Cutting planes from counting electrons and coupling spins: 5 electrons in 6 orbitals of VCH₃⁺ with its V–C bond stretched to 3.50 Å

VCH₃⁺, with its V–C bond stretched from 2.01 to 3.50 Å. Its heavy atoms lie along y. We keep 5 electrons in 6 localized ROHF/def2-SVP orbitals of the quartet, and freeze the other 26. Filled in the mean field: 1 = σ(V–C). Half filled: 2 = dxy(V), 3 = dxz(V), 4 = d(V). Empty: 5 = d′(V), 6 = σ*(V–C).

H = Σ h_pq E_pq + ½ Σ (pq|rs)(E_pq E_rs − δ_qr E_ps), where E_pq = a_p†a_q + b_p†b_q, and a and b annihilate up and down electrons. Our bounds are for this finite model, defined by these rounded integrals, with h_pq = h_qp, (pq|rs) = (qp|rs) = (rs|pq) and all others zero. All energies are in millihartree.
h11 = −1513, h22 = −2622, h33 = −2617, h44 = −2616, h55 = −2534, h66 = −1297, h14 = 59, h15 = 45, h16 = −173, h45 = 1, h46 = 30, h56 = 56
(11|11) = 285, (11|22) = 268, (11|33) = 264, (11|44) = 267, (11|55) = 263, (11|66) = 287, (22|22) = 756, (22|33) = 696, (22|44) = 693, (22|55) = 679, (22|66) = 229, (33|33) = 753, (33|44) = 695, (33|55) = 675, (33|66) = 227, (44|44) = 751, (44|55) = 651, (44|66) = 229, (55|55) = 682, (55|66) = 226, (66|66) = 339
(12|12) = 5, (13|13) = 4, (14|14) = 5, (15|15) = 5, (16|16) = 109, (23|23) = 29, (24|24) = 30, (25|25) = 19, (26|26) = 3, (34|34) = 29, (35|35) = 20, (36|36) = 3, (45|45) = 31, (46|46) = 4, (56|56) = 5
(11|14) = −5, (11|15) = −6, (11|16) = −52, (11|45) = 2, (11|46) = −4, (11|56) = −4, (22|14) = −19, (22|15) = −13, (22|16) = 76, (22|45) = 13, (22|46) = −15, (22|56) = −22, (33|14) = −16, (33|15) = −11, (33|16) = 77, (33|45) = −16, (33|46) = −10, (33|56) = −20, (44|14) = −19, (44|15) = −15, (44|16) = 76, (44|45) = −2, (44|46) = −14, (44|56) = −23, (55|14) = −16, (55|15) = −10, (55|16) = 75, (55|45) = −1, (55|46) = −11, (55|56) = −19, (66|14) = −2, (66|15) = −4, (66|16) = −103, (66|45) = 1, (66|46) = −5, (66|56) = −4
(12|24) = −2, (12|25) = 1, (12|26) = 4, (13|36) = 3, (14|15) = 1, (14|16) = −2, (14|45) = −3, (14|46) = 4, (14|56) = 1, (15|16) = 1, (15|45) = −1, (15|46) = 1, (15|56) = 5, (16|45) = −1, (16|46) = 2, (16|56) = −1, (24|25) = −7, (24|26) = −2, (34|35) = 8, (45|46) = −3, (45|56) = −1, (46|56) = 1

How far can a lower bound on the energy E of the lowest quartet be raised by linear inequalities that can be derived by hand, with no new matrix conditions? The variational 2-RDM (two-electron reduced density matrix) lower bound, or bootstrap, is a semidefinite program. Its unknowns are the one- and two-body moments (expectation values), and it minimizes ⟨H⟩ under conditions that the true state meets. The moments that it finds, the minimizer, need not be those of any state. They can be taken real, and averaged over spin rotations and the changes of orbitals' signs that leave H unchanged. For an open shell, averaging over rotations makes the program smaller but the bound weaker. We start with the sum rules ⟨N⟩ = 5, ⟨E_pq N⟩ = 5⟨E_pq⟩ and ⟨S²⟩ = 15/4, and with ⟨O†O⟩ ≥ 0 for every O that removes two electrons (the P condition), adds two (Q) or moves one (G). At each step we try several further conditions, and keep the cheapest that gains at least nine tenths as much as the best.

For orbital 1, say, n1 = E11, m1 = 2 − n1, q1 = n1 − 1, S1 is its spin, and z1, s1 and d1 project on zero, single and double occupation. A configuration lists the number of electrons in each orbital. The upper bound comes from a trial state, here the lowest quartet eigenvector, at −7061.558. Its main configurations, with their weights rounded down, are 211100 79.9%, 011102 12.3%, 111101 7.5%, 011111 0.10%, 111110 0.03%, 111002 0.02%. Numbers are computed in floating point unless they are called proved. Proved bounds are rounded outwards. Unproved energies and gains can be off by 1 in their last digit, as we round them so that they add up. Working uses the printed numbers, an expectation value given without working uses the unrounded moments, and a 0 may be a small number rounded.

Step 1. P, Q and G give −7074.019, which leaves a gap of 12.461. We show a few of the moments, rounded, in units of 10⁻³. We mostly pick ones that differ a lot from the trial state's, or that a test below depends on.
moment | meaning | trial state | minimizer
n5 | electrons in d′(V) | 2 | 361
z1 | σ(V–C) empty | 124 | 105
m1n6 | holes in σ(V–C) times electrons in σ*(V–C) | 571 | 623
S1·S5 | spin correlation of σ(V–C) and d′(V) | 0 | −94
S2·S6 | spin correlation of dxy(V) and σ*(V–C) | −28 | −110
S4·S6 | spin correlation of d(V) and σ*(V–C) | −27 | −96
E61 | an electron from σ(V–C) to σ*(V–C) | −73 | −173
Against the trial state, the minimizer changes the terms of H that move no electrons by +5.89. Among the others, it saves most on moving an electron from σ(V–C) to σ*(V–C) (−26.87).

To find the numbered tests, we scan thousands of simple inequalities at the minimizer, and pick a few that it breaks, favouring short ones with a large estimated gain. For contrast, we sometimes add one that it meets.

(1) X = m1 − n6, or 2 less the electrons in σ(V–C) and σ*(V–C), takes integer values, so X² ≥ X.
⟨X⟩ = ⟨m1 − n6⟩ = 577 − 326 = 251
⟨X²⟩ = ⟨m1 + n6 + 2 z1 + 2 d6 − 2 m1n6⟩ = 577 + 326 + 2(105) + 2(112) − 2(623) = 91
⟨½X(X − 1)⟩ = ½(91) − ½(251) = −80, which is impossible. The trial state gives 0.2.

(2) The spin of σ*(V–C) can't pair fully with dxy(V), dxz(V), d(V) and d′(V) at once. They have spin j ≤ 2, and its product with a spin ½ is at least −(j + 1)/2. So S6·(S2 + S3 + S4 + S5) ≥ −(3/2) s6.
⟨(3/2) s6 + S2·S6 + S3·S6 + S4·S6 + S5·S6⟩ = (3/2)(102) + (−110) + (−85) + (−96) + (−39) = −177, which is impossible. The trial state gives 33. Mixing in 177/210 ≈ 84% of the trial state would repair it, so alone it can close at most that much of the gap.

(3) An odd number of electrons in dxy(V) leaves a net spin. With Y = q2 and T = S2 + 2 S6, Y + 2Tz is odd, so its square is at least 1, and averaging over rotations gives 3Y² + 4T² ≥ 3.
⟨Y²⟩ = ⟨1 − s2⟩ = 1000 − 925 = 75
⟨T²⟩ = ⟨¾ s2 + 3 s6 + 4 S2·S6⟩ = ¾(925) + 3(102) + 4(−110) ≈ 560
⟨3Y² + 4T² − 3⟩ = 3(75) + 4(560) − 3000 = −535, which is impossible. The trial state gives 470. So alone it can close at most 535/1005 ≈ 53% of the gap.

A triangle inequality says that the probabilities of an occupation pattern on three spin orbitals and of its opposite have a nonnegative sum.
A condition's cost is its number of Lagrange multipliers: one for an equation or inequality, and r(r + 1)/2 for each spin block with r rows, which makes 2034 for P, Q and G. Its gain is the rise in the bound when we add it and solve again.
condition | cost | gain
(1) alone | 1 | 9.291
(2) alone | 1 | 1.350
(3) alone | 1 | 0.112
(1), (2) and (3) | 3 | 9.334
(1) for every choice of orbitals | 15 | 9.335
(3) for every choice of orbitals | 30 | 0.265
all triangle inequalities | 440 | 3.250
We keep (1) alone, and the gap falls to 3.170.

Step 2. The unit is now 10⁻⁴.
moment | meaning | trial state | minimizer
d6 | σ*(V–C) doubly occupied | 1234 | 1423
n5 | electrons in d′(V) | 17 | 762
m1n6 | holes in σ(V–C) times electrons in σ*(V–C) | 5708 | 6223
S1·S3 | spin correlation of σ(V–C) and dxz(V) | 55 | 443
E61 | an electron from σ(V–C) to σ*(V–C) | −731 | −868

(4) X = m1 − q4 − n6, or 3 less the electrons in σ(V–C), d(V) and σ*(V–C), takes integer values, so X² ≥ X.
⟨X⟩ = ⟨m1 − q4 − n6⟩ = 3634 − (−42) − 3332 = 344
⟨X²⟩ = ⟨1 + m1 + n6 + 2 z1 − s4 + 2 d6 − 2 m1q4 − 2 m1n6 + 2 q4n6⟩ = 10000 + 3634 + 3332 + 2(1468) − 9942 + 2(1423) − 2(62) − 2(6223) + 2(−25) = 186
⟨½X(X − 1)⟩ = ½(186) − ½(344) = −79, which is impossible. The trial state gives 0.3.

(5) The spin of dxz(V) can couple to σ(V–C) only while that holds one electron, and S1·S3 is −¾ in a singlet and ¼ in a triplet. So S1·S3 ≤ ¼ s1.
⟨¼ s1 − S1·S3⟩ = ¼(697) − 443 ≈ −269, which is impossible. The trial state gives 135. So alone it can close at most 269/404 ≈ 67% of the gap.

(6) W = 3 S2·S6 + 2 S4·S6 vanishes unless σ*(V–C) has an unpaired electron. If only orbital 2 has one too, W ≥ −9/4, and if only 4 has, W ≥ −3/2. If both have, W is 5/4 in the quartet and −5/4 ± ½√7 in the doublets. So, rounding down, W ≥ −(21/8) s6.
⟨(21/8) s6 + 3 S2·S6 + 2 S4·S6⟩ = (21/8)(487) + 3(−443) + 2(−378) ≈ −807, which is impossible. The trial state gives 624. So alone it can close at most 807/1431 ≈ 56% of the gap.

condition | cost | gain
(4) alone | 1 | 0.094
(5) alone | 1 | 0.059
(6) alone | 1 | 0.048
(2) alone | 1 | 0.042
(4) for every choice of orbitals | 20 | 0.127
(5) for every choice of orbitals | 30 | 0.082
(6) for every choice of orbitals | 120 | 0.048
all triangle inequalities | 440 | 0.019
The last addition has cut the gain of (2) from 1.350 to 0.042. We keep (4) for every choice of orbitals, and the gap falls to 3.043.

Step 3.
moment | meaning | trial state | minimizer
d6 | σ*(V–C) doubly occupied | 1234 | 1426
n5 | electrons in d′(V) | 17 | 547
m1q2 | holes in σ(V–C) times excess electrons in dxy(V) | 0 | −397
S1·S3 | spin correlation of σ(V–C) and dxz(V) | 55 | 448
E61 | an electron from σ(V–C) to σ*(V–C) | −731 | −853

(7) While σ(V–C) holds one electron, the other orbitals have spin 1 or 2, to make 3/2 in all. Then S1·S = ½(S² + S1² − (S − S1)²) is 5/4 or −¾. So S1·S ≤ (5/4) s1.
⟨S1·S⟩ = ⟨¾ s1 + S1·S2 + S1·S3 + S1·S4 + S1·S5 + S1·S6⟩ = ¾(711) + 57 + 448 + 145 + (−62) + (−59) ≈ 1062
⟨(5/4) s1 − S1·S⟩ = (5/4)(711) − 1062 ≈ −173, which is impossible. The trial state gives 143. So alone it can close at most 173/316 ≈ 55% of the gap.

(8) An orbital that is empty or doubly occupied acts as a spin ½ (Anderson's pseudospin), which adding a pair flips. W = ¼[(n1 − 1)(n2 − 1) − (E12² + E21²)] is a product of the pseudospins of σ(V–C) and dxy(V). It is ¼ or −¾ if neither is singly occupied, and otherwise 0. So W ≤ ¼(1 − s2).
⟨¼(1 − s2) − W⟩ = ⟨¼ − ¼ q2 − ¼ s2 + ¼ m1q2 + ½ E21²⟩ = 2500 − ¼(−115) − ¼(9876) + ¼(−397) + ½(−70) = −74.5, which is impossible. The trial state gives 0.

(9) W = 3 S4·S6 + 2 S2·S6 vanishes unless σ*(V–C) has an unpaired electron. If only orbital 4 has one too, W ≥ −9/4, and if only 2 has, W ≥ −3/2. If both have, W is 5/4 in the quartet and −5/4 ± ½√7 in the doublets. So, rounding down, W ≥ −(21/8) s6.
⟨(21/8) s6 + 3 S4·S6 + 2 S2·S6⟩ = (21/8)(494) + 3(−446) + 2(−499) ≈ −1039, which is impossible. The trial state gives 632. So alone it can close at most 1039/1671 ≈ 62% of the gap.

(10) Let T = S2 + S5 + S6, the spin of dxy(V), d′(V) and σ*(V–C), and X = s2 − s5 − s6. If just 2 is singly occupied, X = 1 and a spin is left over, so T² ≥ ¾. Otherwise X ≤ 0. So T² ≥ ¾X.
⟨T² − ¾X⟩ = ⟨(3/2) s5 + (3/2) s6 + 2 S2·S5 + 2 S2·S6 + 2 S5·S6⟩ = (3/2)(475) + (3/2)(494) + 2(77) + 2(−499) + 2(−136) = 337.5, so it holds. The trial state gives 601.

condition | cost | gain
(7) alone | 1 | 0.029
(8) alone | 1 | 0.016
(9) alone | 1 | 0.059
(5) alone | 1 | 0.060
(7) for every choice of orbitals | 6 | 0.083
(8) for every choice of orbitals | 30 | 0.015
(5) for every choice of orbitals | 30 | 0.064
(10) for every choice of orbitals | 60 | 0.000
(9) for every choice of orbitals | 120 | 0.073
We keep (7) for every choice of orbitals, and the gap falls to 2.960.

Step 4.
moment | meaning | trial state | minimizer
d6 | σ*(V–C) doubly occupied | 1234 | 1405
n5 | electrons in d′(V) | 17 | 451
q3 | excess electrons in dxz(V) | 0 | −97
S1·S6 | spin correlation of σ(V–C) and σ*(V–C) | 99 | −43
E61 | an electron from σ(V–C) to σ*(V–C) | −731 | −829
Against the trial state, the minimizer changes the terms of H that move no electrons by +9.55. Among the others, it saves most on moving an electron from σ(V–C) to σ*(V–C) (−7.76).

(11) X = −q2 − q3, or 2 less the electrons in dxy(V) and dxz(V), takes integer values, so X² ≥ X.
⟨X⟩ = ⟨−q2 − q3⟩ = −(−90) − (−97) = 187
⟨X²⟩ = ⟨2 − s2 − s3 + 2 q2q3⟩ = 20000 − 9903 − 9900 + 2(−35) = 127
⟨½X(X − 1)⟩ = ½(127) − ½(187) = −30, which is impossible. The trial state gives 0.

(12) The spin of σ*(V–C) can't pair fully with dxy(V), dxz(V) and d(V) at once. They have spin j ≤ 3/2. So S6·(S2 + S3 + S4) ≥ −(5/4) s6.
⟨(5/4) s6 + S2·S6 + S3·S6 + S4·S6⟩ = (5/4)(506) + (−366) + (−215) + (−263) = −211.5, which is impossible. The trial state gives 150. So alone it can close at most 211.5/361.5 ≈ 59% of the gap.

condition | cost | gain
(11) alone | 1 | 0.016
(12) alone | 1 | 0.030
(11) and (12) | 2 | 0.038
(11) for every choice of orbitals | 15 | 0.017
(5) for every choice of orbitals | 30 | 0.000
(9) for every choice of orbitals | 120 | 0.011
We keep (11) and (12), and the gap falls to 2.922.

One more scan finds no promising inequality that differs much from the earlier tests, so we stop.

Erdahl's T1 condition is ⟨O†O + OO†⟩ ≥ 0 for any sum O of products of three annihilators. The three-body terms cancel. T2 is like T1, but for products of a creator followed by two annihilators. T2′ extends T2 by letting each of its two squares add its own single annihilators, on any of the same orbitals, to O.
These four additions cost 29, and close 77% of the gap. Leaving out each addition in turn would lose 3.994, 0.124, 0.050 and 0.038. For comparison, P, Q and G would leave 1.943 with all of T1 at a cost of 2695, or 4.678 with all of T2′ at a cost of 30201. On top of all of T2′, our inequalities would still gain 4.606, so it doesn't imply them all.

For the member of the multiplet with Sz = S, which S₊ annihilates, instead of the average over rotations, P, Q and G alone would cost 5772 and leave an energy gap of 2.043.

For the conditions that we kept, the Lagrange multipliers write H as a constant plus terms with nonnegative expectation values (a sum-of-squares certificate, too long to print). Rounding them and the trial state, checking in exact arithmetic and rounding the result outwards proves −7064.480 ≤ E ≤ −7061.557.
Evaluating the certificate in the trial state shows where the remaining gap is, rounded so as to add up: 1.008 in P, 0.055 in Q, 1.734 in G, 0.042 in (1), 0.002 in (4) for every choice of orbitals, 0.044 in (7) for every choice of orbitals and 0.037 in (11) and (12).